The scattering length of the tail 1/r⁵ − 1/r¹⁰ outside a hard core in the s wave, bounded by its Born series

In the continuum in three dimensions, H = −∇² + g v(r) (ħ = 1, mass ½), with v(r) = 1/r⁵ − 1/r¹⁰ outside a hard core at r = 1, where the wavefunction vanishes. At zero energy and ℓ = 0 the radial function R approaches 1 − a/r. How tightly do N Born terms confine a at g = −20 and g = 250, and what changes with v divided by r²?

Bounds are rounded outwards (lower ones down, upper ones up), as is the limit on the eigenvalues x, but coefficients in formulas go to the nearest. Percentages, except shares of μ, come from the printed numbers.

Expand r R = Σ(−g)ⁿfₙ from the free solution f₀ = r − 1. Later orders are bounded and solve −fₙ₊₁″ = v fₙ with fₙ₊₁(1) = 0. Then a = 1 + m₀g − m₁g² + m₂g³ − …, with mₙ = fₙ₊₁(∞).

v f₀ = 1/r⁴ − 1/r⁵ − 1/r⁹ + 1/r¹⁰
f₁ = 5/63 − 1/(6r²) + 1/(12r³) + 1/(56r⁷) − 1/(72r⁸)
m₀ = 5/63 ≈ 0.07936508
v f₁ = 5/(63r⁵) − 1/(6r⁷) + 1/(12r⁸) − 5/(63r¹⁰) + 31/(168r¹²) − 7/(72r¹³) − 1/(56r¹⁷) + 1/(72r¹⁸)
f₂ = 48479/16964640 − 5/(756r³) + 1/(180r⁵) − 1/(504r⁶) + 5/(4536r⁸) − 31/(18480r¹⁰) + 7/(9504r¹¹) + 1/(13440r¹⁵) − 1/(19584r¹⁶)
m₁ = 48479/16964640 ≈ 0.002857650
m₂ ≈ 0.0001267082, m₃ ≈ 5.776615×10⁻⁶, m₄ ≈ 2.646947×10⁻⁷, m₅ ≈ 1.214109×10⁻⁸, m₆ ≈ 5.570082×10⁻¹⁰

These are moments of a positive measure μ on the eigenvalues x of the Birman–Schwinger kernel K = √v (−∇²)⁻¹ √v, and a − 1 = ∫ g dμ/(1 + gx). Here Tr K = 5/72 ≈ 0.069444 and Tr K² = 3775/1696464 ≈ 0.0022252, which exceeds each x², so 0 < x < 1/21. For g > −21, Jensen's inequality for dμ shows that 1 + (5g/63)/(1 + 48479g/1346400) is below a for repulsion and above it for attraction. For x dμ it gives a ≤ 1 + 5g/63 − 0.00285765g²/(1 + 0.0443400g). For (1 − 21x)dμ, whose mean is (m₁ − 21m₂)/(m₀ − 21m₁) ≈ 0.0101670, it gives a ≥ 1 + 0.0246085g/(1 + 0.0101670g) + 0.0547565g/(1 + g/21). With m₀m₂ − m₁² ≈ 1.8900×10⁻⁶, m₀m₃ − m₁m₂ ≈ 9.6374×10⁻⁸ and m₁m₃ − m₂² ≈ 4.5257×10⁻¹⁰, the two-point Gauss rule sharpens the first formula to 1 + (5g/63 + 0.00118919g²)/(1 + 0.0509902g + 0.000239448g²). Decimals are shown rounded, while these formulas, the Born sums and the bounds use unrounded ones. The tables use such rules for N moments, fixing nodes at the ends of the range as needed (Radau, Lobatto), and gaps are relative to a − 1 as found by direct integration.

At g = −20 the sector has no bound state, since 20 < 21:
N | Born sum | lower | upper | gap
1 | −0.5873 | −32.4 | −0.5 | 213%
2 | −1.730 | −24.6 | −4.6 | 134%
3 | −2.744 | −22.7 | −10.6 | 81%
4 | −3.668 | −21.2 | −13.63 | 51%
5 | −4.515 | −17.1 | −13.926 | 21%
6 | −5.292 | −14.28 | −13.94513 | 2.2%
7 | −6.005 | −13.959 | −13.945784 | 0.088%
Direct integration (uncertified) gives −13.945804, so the four-term sum misses by 69% and the Gauss rule by 2.1%.

At g = 250 the series diverges, its radius being below m₀/m₁ ≈ 27.77:
N | Born sum | lower | upper | gap
1 | 20.84 | 2.53 | 20.9 | 511%
2 | −157.8 | 2.98 | 7.01 | 112%
3 | 1822 | 3.79 | 6.07 | 63%
4 | −20740 | 4.27 | 5.56 | 36%
5 | 237700 | 4.32 | 4.72 | 11%
6 | −2726000 | 4.567 | 4.70 | 3.7%
7 | 3.127×10⁷ | 4.570 | 4.5977 | 0.77%
Direct integration (uncertified) gives 4.5918, so the upper bound has 75% of the slack at N = 4.

With v divided by r²:
v f₀ = 1/r⁶ − 1/r⁷ − 1/r¹¹ + 1/r¹²
f₁ = 29/1980 − 1/(20r⁴) + 1/(30r⁵) + 1/(90r⁹) − 1/(110r¹⁰)
m₀ = 29/1980 ≈ 0.01464646
v f₁ = 29/(1980r⁷) − 1/(20r¹¹) + 37/(1980r¹²) + 11/(180r¹⁶) − 7/(165r¹⁷) − 1/(90r²¹) + 1/(110r²²)
f₂ = 12119/57934800 − 29/(59400r⁵) + 1/(1800r⁹) − 37/(217800r¹⁰) − 11/(37800r¹⁴) + 7/(39600r¹⁵) + 1/(34200r¹⁹) − 1/(46200r²⁰)
m₁ = 12119/57934800 ≈ 0.0002091834
m₂ ≈ 3.420407×10⁻⁶, m₃ ≈ 5.692796×10⁻⁸
Now Tr K = 4/165 ≈ 0.024242 and Tr K² = 89/304920 ≈ 0.00029188, so 0 < x < 1/58. For g > −58, 1 + 0.00334810g/(1 + 0.00429617g) + 0.0112984g/(1 + g/58) ≤ a ≤ 1 + 29g/1980 − 0.000209183g²/(1 + 0.0163512g). At g = −20 that is 0.58184 ≤ a ≤ 0.58274, around the integrated 0.5823590, a gap of 0.22% instead of 81%. The Gauss rule 1 + (29g/1980 + 0.0000641479g²)/(1 + 0.0186619g + 0.0000330018g²) gives a ≤ 0.5823657. Numerically, the largest x is 1/59.86 instead of 1/21.80, and its share of μ 83% instead of 75%.